A relativistic kinetic energy with a quartic potential on the line

(a) A particle on the line has H = √(p² + M²) + V with M = 0 and V = x⁴/2 + 9|x|³ + 2|x| (ħ = c = 1). Enclose its lowest energy E₀.
(b) As in (a), with V = x⁴ + 9|x|³ + 2|x|.
(c) As in (a), with V = 4x⁴ + 9|x|³ + 2|x|.

Bounds are rounded outwards (lower ones down, upper ones up). Gaps and percentages come from the rounded numbers as printed.

(a) As e^(−t|p|) preserves positivity, Barta's |p| ≥ (|p|φ)/φ holds for φ > 0. On the Poisson kernel b(b² + x²)^(−1), |p| acts as −∂/∂b. Take x > 0, since all terms are even.

φ = (196/625 + x²)^(−1) gives |p| ≥ (14/25 − 25x²/14)/(196/625 + x²). With U = V + (14/25 − 25x²/14)/(196/625 + x²),
  (625x² + 196)(U − 25/14) = 625x⁶/2 + 5625x⁵ + 98x⁴ + 3014x³ − 15625x²/7 + 392x = x(x − 1/3)²(625x³/2 + 12924x²/7 + 7551x/7 + 3528) + 83728x⁵/21 + 27143x⁴/126 ≥ 0
so E₀ ≥ 25/14 > 1.785.

Upper bound. The state ψ = e^(−a²x²/2) has ⟨H⟩ = a/√π + 3/(8a⁴) + 9/(√π·a³) + 2/(√π·a). That is least near a = 2.53, and a = 5/2 gives E₀ ≤ 5/(2√π) + 6/625 + 72/(125√π) + 4/(5√π) < 2.197.

So 1.785 ≤ E₀ ≤ 2.197, a gap of 19% of the height above M + min V (2.19). Numerically (uncertified) E₀ ≈ 2.1922. On the same scale the lower bound misses it by 19%, and the upper by 0.22%.

(b) φ = (121/400 + x²)^(−1) gives |p| ≥ (11/20 − 20x²/11)/(121/400 + x²). With U = V + (11/20 − 20x²/11)/(121/400 + x²),
  (400x² + 121)(U − 20/11) = 400x⁶ + 3600x⁵ + 121x⁴ + 1889x³ − 16000x²/11 + 242x = x(x − 1/4)²(400x³ + 3800x² + 1996x + 1203/2) + 2048x(x − 879/2816)² + 4705x/968 ≥ 0
so E₀ ≥ 20/11 > 1.818.

Upper bound. The state ψ = e^(−a²x²/2) has ⟨H⟩ = a/√π + 3/(4a⁴) + 9/(√π·a³) + 2/(√π·a). That is least near a = 2.55, and a = 5/2 gives E₀ ≤ 5/(2√π) + 12/625 + 72/(125√π) + 4/(5√π) < 2.206.

So 1.818 ≤ E₀ ≤ 2.206, a gap of 18% of the height above M + min V (2.20). Numerically (uncertified) E₀ ≈ 2.2016. On the same scale the lower bound misses it by 17%, and the upper by 0.20%.

(c) φ = (1/4 + x²)^(−1) gives |p| ≥ (1/2 − 2x²)/(1/4 + x²). With U = V + (1/2 − 2x²)/(1/4 + x²),
  (4x² + 1)(U − 161/90) = 16x⁶ + 36x⁵ + 4x⁴ + 17x³ − 682x²/45 + 2x + 19/90 = (x − 1/3)²(16x⁴ + 140x³/3 + 100x²/3 + 919x/27 + 287/810) + (313/90)(x − 2/9)² ≥ 0
so E₀ ≥ 161/90 > 1.788.

Upper bound. The state ψ = e^(−a²x²/2) has ⟨H⟩ = a/√π + 3/a⁴ + 9/(√π·a³) + 2/(√π·a). That is least near a = 2.65, and a = 5/2 gives E₀ ≤ 5/(2√π) + 48/625 + 72/(125√π) + 4/(5√π) < 2.264.

So 1.788 ≤ E₀ ≤ 2.264, a gap of 21% of the height above M + min V (2.25). Numerically (uncertified) E₀ ≈ 2.2524. On the same scale the lower bound misses it by 21%, and the upper by 0.52%.